Contact forces on a line: energy bounds for AAB, AAC and AABC with masses 1 : 4 : 3

Particles on a continuous line, at zero total momentum, have H = Σpᵢ²/2mᵢ − Σgᵢⱼ δ(xᵢ − xⱼ), with ħ = 1, masses m_A = 1, m_B = 4 and m_C = 3, and couplings g_AA = −1, g_AB = 4, g_AC = 4 and g_BC = 1. Like particles are bosons. Bound the bottom E of the spectrum of AAB, AAC and AABC, and test its stability.

Bounds given as decimals are rounded outwards (lower ones down, upper ones up), and decimal values of ε down. Percentages come from the printed numbers.

Pairs. If the kinetic energy is shared out as Σaᵢⱼpᵢⱼ², with pᵢⱼ conjugate to xᵢ − xⱼ, each attractive pair contributes at least −g²/4a. With μ the reduced mass, the naive a = 1/[2μ(N − 1)], for N particles, drops the pairs' overall motion, and Hall and Post's a = (mᵢ + mⱼ)/(2μΣm) does not. Their optimized version also mixes spectators' momenta into each pᵢⱼ (particles are numbered alphabetically). Percentages are gaps to the best upper bound, relative to its size.
For AAB, the attractive pairs AB get a = 5/16 and E ≥ 2 × (−64/5) = −128/5 (127%), or a = 25/48 and E ≥ 2 × (−192/25) = −384/25 (36%). With p₁₃ = (p₁ − p₃)/2 − (75/188)p₂, the shares can be a = 0.6186, rounded down, and E ≥ −12.94 (15%).
For AAC, the attractive pairs AC get a = 1/3 and E ≥ 2 × (−12) = −24 (126%), or a = 8/15 and E ≥ 2 × (−15/2) = −15 (42%). With p₁₃ = (p₁ − p₃)/2 − (22/59)p₂, the shares can be a = 0.6559, rounded down, and E ≥ −12.20 (15%).
For AABC, the attractive pairs AB, AC and BC get a = (5/24, 2/9, 7/72) and E ≥ 2 × (−96/5) + 2 × (−18) − 18/7 = −2694/35 (131%), or a = (25/72, 8/27, 49/216) and E ≥ 2 × (−288/25) + 2 × (−27/2) − 54/49 ≥ −51.15 (53%). With p₁₃ = (p₁ − p₃)/2 − (7/24)p₂ − (1/6)p₄, p₁₄ = (p₁ − p₄)/2 − (16/63)p₂ − (17/126)p₃ and p₃₄ = (p₃ − p₄)/2 + (3/86)(p₁ + p₂), the shares can be a = (0.4101, 0.4273, 0.08662), rounded down, and E ≥ −41.12 (23%).

Orderings. Cut space into the orderings of the particles, and split each contact's g into shares y and y′ for the two orderings that meet there. In one ordering, give the particles numbers u that step up by y from left to right. Completing the squares |∂ᵢΨ + 2mᵢuᵢΨ|², with Σmu shifted to 0, absorbs those shares and leaves the energy ε = −2[Σmu² − (Σmu)²/Σm], so E ≥ min ε. One choice is y = g/2. Another is Barta's, 2mᵢuᵢ = −∂ᵢ ln ψ for ψ = exp(−Σκᵢⱼ|xᵢ − xⱼ|) with κ = μg, and then ε is ψ's local energy. Mirror images are counted together.
For AAB, κ = −1/2 (AA) and 16/5 (AB).
ordering | ε for y = g/2 | 2mu from ψ | its ε
AAB | −101/12 | −27/10, −37/10, 32/5 | −15.61
ABA | −16 | −27/10, 0, 27/10 | −7.29
Halving is limited by ABA, where u = (0, 2, 4) and E ≥ −2[32 − 12²/6] = −16 (42%). Barta's choice is limited by AAB, and gives E ≥ −15.61 (38%).
For AAC, κ = −1/2 (AA) and 3 (AC).
ordering | ε for y = g/2 | 2mu from ψ | its ε
AAC | −38/5 | −5/2, −7/2, 6 | −61/4
ACA | −16 | −5/2, 0, 5/2 | −25/4
Halving is limited by ACA, where u = (0, 2, 4) and E ≥ −2[28 − 10²/5] = −16 (51%). Barta's choice is limited by AAC, and gives E ≥ −61/4 (44%).
For AABC, κ = −1/2 (AA), 16/5 (AB), 3 (AC) and 12/7 (BC).
ordering | ε for y = g/2 | 2mu from ψ | its ε
AABC | −118/9 | −57/10, −67/10, 164/35, 54/7 | −51.36
AACB | −14 | −57/10, −67/10, 30/7, 284/35 | −49.99
ABAC | −80 | −57/10, −12/7, −3/10, 54/7 | −26.58
ABCA | −190/9 | −57/10, −12/7, 12/7, 57/10 | −33.35
ACAB | −784/9 | −57/10, −12/7, −7/10, 284/35 | −25.21
BAAC | −382/9 | −284/35, 7/10, −3/10, 54/7 | −18.44
Halving is limited by ACAB, where u = (0, 2, 4, 6) and E ≥ −2[172 − 34²/9] = −784/9 (161%). Barta's choice is limited by AABC, and gives E ≥ −51.36 (54%).

Best shares. Maximizing min ε, with y + y′ ≥ g at each contact, is a convex problem, whose solution is rounded here. The last column compares its multipliers with the orderings' probabilities in the best one-term trial state, each rounded so that they add up to 1. For AAB:
ordering | y | ε | probability
AAB | −0.5, 2.3 | −11.46 | 0.553 / 0.496
ABA | 1.7, 1.7 | −11.56 | 0.447 / 0.504
So E ≥ −11.56, and with six decimals in y, E ≥ −11.51 (1.9%, 0.04 s).
For AAC:
ordering | y | ε | probability
AAC | −0.5, 2.35 | −10.84 | 0.566 / 0.500
ACA | 1.65, 1.65 | −10.89 | 0.434 / 0.500
So E ≥ −10.89, and with six decimals in y, E ≥ −10.86 (2.5%, <0.01 s).
For AABC:
ordering | y | ε | probability
AABC | −0.5, 3.2, 0.63 | −33.87 | 0.168 / 0.139
AACB | −0.5, 3.31, 0.37 | −34.02 | 0.154 / 0.131
ABAC | 2.22, 0.8, 1.38 | −33.83 | 0.166 / 0.178
ABCA | 2.63, 0.5, 2.62 | −33.93 | 0.277 / 0.275
ACAB | 2.15, 0.69, 1.37 | −33.94 | 0.151 / 0.168
BAAC | 1.78, −0.5, 1.85 | −33.95 | 0.084 / 0.109
So E ≥ −34.02, and with six decimals in y, E ≥ −33.92 (1.7%, 0.02 s).

Upper bounds. The state exp(−Σ c × gap between neighbours) is continuous if each rate c depends only on the two groups that the gap separates, and an ordering then has weight Π1/c, as does its mirror image.
For AAB, ψ has c = 27/10 (A|AB) and 32/5 (B|AA), and the weighted mean of its unrounded ε gives E ≤ −11.09. Rates (3, 6.1) give −11.25, and a sum of six such terms gives −11.29 (0.2 s).
For AAC, ψ has c = 5/2 (A|AC) and 6 (C|AA), and the weighted mean of its ε gives E ≤ −455/44. Rates (2.8, 5.6) give −10.54, and a sum of six such terms gives −10.60 (0.2 s).
For AABC, ψ has c = 57/10 (A|ABC), 284/35 (B|AAC), 54/7 (C|AAB), 62/5 (AA|BC) and 519/70 (AB|AC), and the weighted mean of its unrounded ε gives E ≤ −32.42. Rates (5.5, 9, 8.5, 11, 8.6) give −33.05, and a sum of six such terms gives −33.34 (2.2 s).

Result. The same method bounds the fragments, whose energies are the break-up thresholds. For AAB, −11.51 ≤ E ≤ −11.29. The thresholds obey E(AB) ≥ −32/5 and E(AA) ≥ 0, so AAB is stable by at least 4.8. For AAC, −10.86 ≤ E ≤ −10.60. The thresholds obey E(AC) ≥ −6 and E(AA) ≥ 0, so AAC is stable by at least 4.6. For AABC, −33.92 ≤ E ≤ −33.34. The thresholds obey E(ABC) ≥ −17.79, E(AC) + E(AB) ≥ −12.40, E(AAB) ≥ −11.51 and E(AAC) ≥ −10.86, and the rest are no lower than the last, so AABC is stable by at least 15.